Umbrella motion of iodophosphine

Let x measure the pyramidal distortion at P in iodophosphine (SMILES PI), as mass-weighted distance from planarity along a relaxed path, in units of 1.7 √u Å. In cm⁻¹, on the whole line,

H = −5.83 d²/dx² + V, V = −29960x² + 15860x⁴.

V was fitted to CCSD(T)/def2-TZVPP energies for |x| ≤ 1.1 (rms error 600 cm⁻¹); the rounded numbers define H. Bound the lowest even and odd levels, E₀ and E₁, and their difference δ. All claims are about this model, not about experiment.

Bounds, including derived ones and any figure marked "at most", are rounded outwards (lower ones down, upper ones up). Ratios and the percentage come from the printed numbers.

V has minima of −14148.8 at x = ±0.972, with harmonic quantum 1182. A tangent to V as a function of x² is an oscillator that lies under it:

V ≈ −14150.5 + 1.7604x² + 15860(x² − 0.94457)².

Dropping the last term gives E₀ ≥ −14148, from −14150.5 + √(5.83·1.7604). That falls short of the best upper bound below by 99.9% of the zero-point energy, 587.9. The tangent at x² = 0.945 gives E₁ ≥ −14135, from −14163.4 + 3√(5.83·15.4).

Bazley and Fox keep part of what was dropped: R² ≥ RPR for any projector P. For that take

V = −40601.6 + 20792x² + 15860(x² − 1.6)².

Its oscillator has states |n⟩ at −40601.6 + 348.163(2n + 1), and R = x² − 1.6 has ⟨n|R|n⟩ = 0.008373(2n + 1) − 1.6 and ⟨n + 2|R|n⟩ = 0.008373√((n + 1)(n + 2)). The rest of V is 15860R². With P on the first N states of a given parity, only finitely many levels move. For N = 1, R|0⟩ = −1.592|0⟩ + 0.01184|2⟩, so the even block is

[−75.6, −298.9; −298.9, −38858.6],

with lowest eigenvalue at least −38861; the first unmoved even level is −37470. The smaller of the two bounds E₀, and is still below the tangent bound. Upper ends in the table are Ritz values in the same N + 1 states.

The width, and δ, are taken from the bounds on E₀ and E₁ before rounding.

N | E₀ | width of E₀ | δ | time
1 | [−38861, −813] | 38000 | ≤ 38000 | 10 ms
13 | [−22202, −12355] | 9800 | ≤ 9700 | 20 ms
26 | [−13560.90638, −13560.90620] | 0.00018 | ≤ 0.00018 | 40 ms
39 | [−13560.90622, −13560.90621] | 9.4×10⁻¹⁵ | ≤ 9.0×10⁻¹⁵ | 70 ms
52 | [−13560.90622, −13560.90621] | 2.5×10⁻²⁵ | [4.61×10⁻²⁴, 5.11×10⁻²⁴] | 100 ms
65 | [−13560.90622, −13560.90621] | 2.0×10⁻³² | [4.85345×10⁻²⁴, 4.85346×10⁻²⁴] | 200 ms

The two brackets separate at N = 52. At N = 13 the lower bound on E₀ is off by at most 8700 and the upper one by at most 1300. The last row also gives E₂ in [−12397.845, −12397.844] and E₃ in [−12397.845, −12397.844]. Since E₀ < V(0) = 0, the ground state of iodophosphine dips at planarity; the higher eigenvalues of the last row's matrices show that exactly 28 levels lie below the barrier. The splitting is 1.4550×10⁻¹³ to 1.4551×10⁻¹³ Hz. The semiclassical estimate 1182·exp(−59.660)/√(eπ) = 4.98×10⁻²⁴, with the barrier integral at the harmonic level, is 1.03 times δ.

With the same V and other masses, and R chosen afresh for each:

change | kinetic coefficient | N | E₀ | δ | lower end/4.85345×10⁻²⁴
D for H throughout | 3.31 | 75 | [−13705.3, −13705.2] | [3.6009×10⁻³³, 3.6011×10⁻³³] | 7.42×10⁻¹⁰
T for H throughout | 2.41 | 96 | [−13770.2, −13770.1] | [1.5718×10⁻³⁹, 1.5719×10⁻³⁹] | 3.24×10⁻¹⁶

Gaps and ratios use the printed bounds unless stated. Intermediate decimals and uncertified values are each rounded from full precision. The final bounds are the row N = 65, and the worked block is the row N = 1.